Barta bounds for the 5gδ level of FBe¹²⁺ at R = 3

An electron in ℝ³ has H = −½Δ − 9/r_A − 4/r_B in atomic units, with A and B fixed 3 apart. With ξ = (r_A+r_B)/3 and η = (r_B−r_A)/3, 5gδ is ρ²e^(2iφ)f(ξ)g(η), in cylindrical ρ and φ, where f has no node and g has 2 nodes. We enclose its energy E without any integral.

Bounds are rounded outwards (lower ones down, upper ones up). Gaps come from the printed bounds.

For E = −(2/9)p², 2r_Ar_B(H−E) acts on fg as the sum of
X = −(ξ²−1)∂² − 6ξ∂ + p²(ξ²−1) − 39ξ and Y = −(1−η²)∂² + 6η∂ + p²(1−η²) − 15η.
X's lowest eigenvalue α and Y's third β grow with p and cancel at 5gδ, so α + β ≥ 0 at some p proves E ≥ −(2/9)p². Barta's inequality, applied between the nodes, keeps them within the ranges of Xf/f and Yg/g for trial functions with the right numbers of nodes. These ratios have poles unless Xf and Yg vanish at the nodes.

From below, take p = 3.853, t = (ξ−1)/(ξ+1) in [0,1), and f = (ξ+1)^(2.061) e^(−3.853ξ)h(t). Then Xf/f has the term (7.706×5.061 − 39)ξ ≥ 0.000066, and the rest is −22.0651 − 8.3697t − [t(1−t)²h″ + (3 − 13.29t − 5.122t²)h′]/h. Put h = exp(∫v dt) with v = 0.542. That makes the rest
−23.6911 − 1.4603t + 3.3637t² − 0.2938t³,
whose turning and end values are −23.6911 at t = 0, −23.8527 at 0.22 and −22.0815 at 1. Adding the ξ term's 0.000066, α ≥ −23.853.
Put g = (η−0.011)(η−0.674)exp(∫v dη) with v = ℓ + (η−0.011)(η−0.674)(−0.315 − 0.006η), where ℓ ≈ 1.5304 + 0.9888η has the least degree that makes Yg vanish at 0.011 and 0.674. Then Yg/g = 14.8456 − 15η − 14.8456η² − (1−η²)(3.5396 + 3.0595η + 0.4828η² − 0.7673η³ + 0.0822η⁴ + 0.0037η⁵ + (4×10⁻⁵)η⁶) + 6η(1.5281 + 1.2045η − 0.3109η² − 0.006η³) − (−12.6085 − 8.7281η − 4.4108η² + 1.2518η³ + 0.024η⁴), the last bracket coming from differentiating the factor (η−0.011)(η−0.674). That is
23.9146 − 0.1628η − 0.1509η² + 0.7096η³ + 0.3406η⁴ − 0.7710η⁵ + 0.0822η⁶ + 0.0037η⁷ + (4×10⁻⁵)η⁸,
whose turning and end values are 24.4069 at η = −1, 23.9120 at −0.58, 23.9369 at −0.24, 23.8707 at 0.35, 23.9774 at 0.92 and 23.9660 at 1. So β ≥ 23.870, α + β ≥ 0.017, and E ≥ −(2/9)(3.853)² ≥ −3.300. Here and below, coefficients are shown rounded, but each step and value uses the exact ones.

From above, take p = 3.8, and f = (ξ+1)^(2.13) e^(−3.8ξ)h(t). Then Xf/f has the term (7.6×5.13 − 39)ξ ≤ −0.012, and the rest is −22.578 − 8.797t − [t(1−t)²h″ + (3 − 12.94t − 5.26t²)h′]/h. Put h = exp(∫v dt) with v = 0.48. That makes the rest
−24.018 − 2.816t + 2.986t² − 0.230t³,
whose turning and end values are −24.018 at t = 0, −24.708 at 0.50 and −24.079 at 1. Adding the ξ term's −0.012, α ≤ −24.03.
Put g = (η−0.01)(η−0.67)exp(∫v dη) with v = ℓ + (η−0.01)(η−0.67)(−0.32 − 0.06η), where ℓ ≈ 1.536 + 0.889η has the least degree that makes Yg vanish at 0.01 and 0.67. Then Yg/g = 14.44 − 15η − 14.44η² − (1−η²)(3.460 + 2.837η + 0.188η² − 0.802η³ − 0.055η⁴ + 0.034η⁵ + 0.004η⁶) + 6η(1.534 + 1.107η − 0.279η² − 0.06η³) − (−12.895 − 8.553η − 4.232η² + 1.198η³ + 0.24η⁴)
= 23.875 − 0.079η − 0.296η² + 0.765η³ − 0.357η⁴ − 0.835η⁵ − 0.058η⁶ + 0.034η⁷ + 0.004η⁸,
whose turning and end values are 23.283 at η = −1, 23.880 at −0.10 and 23.051 at 1. So β ≤ 23.88, α + β ≤ −0.15, and E ≤ −(2/9)(3.8)² ≤ −3.208.

At p = 3.853, α's floor −23.853 becomes −30.44 without the coefficient 0.542. At p = 3.853, β's floor 23.870 becomes 21.92 with the node 0.011 at −0.039, 19.33 with the node 0.011 at 0.061, 14.06 with the node 0.674 at 0.624, 18.46 with the node 0.674 at 0.724, 21.20 without the coefficient −0.315 and 23.871 without the coefficient −0.006. A floor can rise here because the certificate's numbers were rounded. Without (ξ+1)^(2.061), Xf/f would fall like −15.882ξ and give no bound.

Tuning p, the nodes and the polynomials in the two exponents, of the listed degrees in t and η, gives these bounds on E. It starts from a fit to the finite-difference results below. The slack is how far the floors lie under α and β at the true p.
degrees | lower | upper | gap/(−E) | slack under α, β | time
0, 2 | −3.94 | −3.02 | 28% | 7, 0.9 | 50 ms
0, 3 | −3.84 | −3.07 | 23% | 7, 0.03 | 60 ms
1, 4 | −3.294 | −3.242 | 1.6% | 0.03, 0.03 | 70 ms
1, 5 | −3.292 | −3.246 | 1.4% | 0.03, 0.004 | 0.1 s
2, 6 | −3.2893 | −3.2881 | 0.036% | 0.006, 0.002 | 0.1 s
3, 8 | −3.288511 | −3.288442 | 0.0021% | 6×10⁻⁵, 2×10⁻⁵ | 0.1 s
4, 10 | −3.2885040 | −3.2885010 | 9.1×10⁻⁵% | 1×10⁻⁵, 3×10⁻⁶ | 0.2 s

Finite differences, uncertified, give E ≈ −3.28850 and α = −β ≈ −23.90, with g vanishing at η ≈ 0.012 and 0.673.